Relaxation rate of a birth–death process with pairwise autocatalysis

A count n = 0, 1, 2, … rises by one at rate b(n) = 6 + 3n + n(n − 1) (inflow + division + pairwise autocatalysis) and falls by one at rate d(n) = 2n(n + 5) + 20n/(n² + 25) (recombination with an excess partner + substrate-inhibited removal). Bound the generator's gap Δ, with no cut-off on n.

Bounds are rounded outwards (lower ones down, upper ones up), and the constant B in Hardy's inequality is rounded up. Percentages come from the printed bounds.

For any observable f, the differences f(n+1) − f(n) decay under a tridiagonal matrix whose row n is −d(n), a(n) = b(n) + d(n+1), −b(n+1). Constants drop out, so its lowest level is Δ. A positive trial vector with successive ratios v(n) gives Chen's Barta-type bound Δ ≥ inf κ(n), κ = a(n) − d(n)/v(n−1) − b(n+1)v(n).
With v = 1, κ = (2n⁵ + 13n⁴ + 120n³ + 539n² + 1730n + 6350)/[(n² + 25)(n² + 2n + 26)], and runs 127/13, 11.6, 13.4, 15.2, 699/41, 19.0, …. Its least value is at n = 0, so Δ ≥ 127/13.

From π(n+1)/π(n) = b(n)/d(n+1), the equilibrium π runs 0.60, 0.28, 0.086, 0.024, 0.0069, 0.0020, …, with median 0. Hardy's inequality gives Δ ≥ 1/(4B), where B is the largest product of a tail's probability and the resistance Σ1/(πb) between it and the median. From the unrounded π, the largest is 0.401 × 0.278 for n ≥ 1. So Δ ≥ 1/(4 × 0.112) ≥ 2.23.

To force κ ≥ x, take p(n) = b(n+1)v(n) from the pivots p(n) = a(n) − x − b(n)d(n)/p(n−1):
n | b | d | a | p at x = 11.1, rounded down | at 11.3, up
0 | 6 | 0 | 244/13 | 7.66 | 7.47
1 | 9 | 166/13 | 1113/29 | 12.2 | 11.7
2 | 14 | 852/29 | 1084/17 | 18.9 | 17.4
3 | 21 | 846/17 | 3893/41 | 28.5 | 23.6
4 | 30 | 3032/41 | 132 | 43 | 26.7
5 | 41 | 102 | 10673/61 | – | 7.04
6 | 54 | 8172/61 | 8284/37 | – | −814
As p(4) ≥ b(5), continue with v = 1. Then κ(5 + j) − 11.1 ≥ (20j⁵ + 519j⁴ + 6358j³ + 42249j² + 154390j + 239950)/[10(j² + 12j + 61)(j² + 10j + 50)] ≥ 0, so Δ ≥ 11.1. The pivot −814 shows that a finite block has a level at or below 11.3, so Δ ≤ 11.3.

The same two tests, with x optimized:
pivots kept | tail v | Δ ≥ | Δ ≤ | width over the best upper bound | seconds
2 | 1 | 10.49 | 14.1 | 32% | 0.1
4 | 1 | 11.07 | 11.71 | 5.7% | 0.1
6 | 1 | 11.192 | 11.297 | 0.94% | 0.1
8 | 1 | 11.2093 | 11.227 | 0.16% | 0.1
10 | 1 | 11.2118 | 11.2146 | 0.025% | 0.1
12 | 1 | 11.2121 | 11.2127 | 0.0054% | 0.1
14 | 1 | 11.2122 | 11.2124 | 0.0018% | 0.1

So 11.2122 ≤ Δ ≤ 11.2124, a width of 0.0018% of the upper bound. Hardy reaches 20% of that bound, and v = 1 reaches 87%. The test function n has ⟨b⟩/Var n ≈ 8.18/0.719, about 1.01 times that bound (uncertified).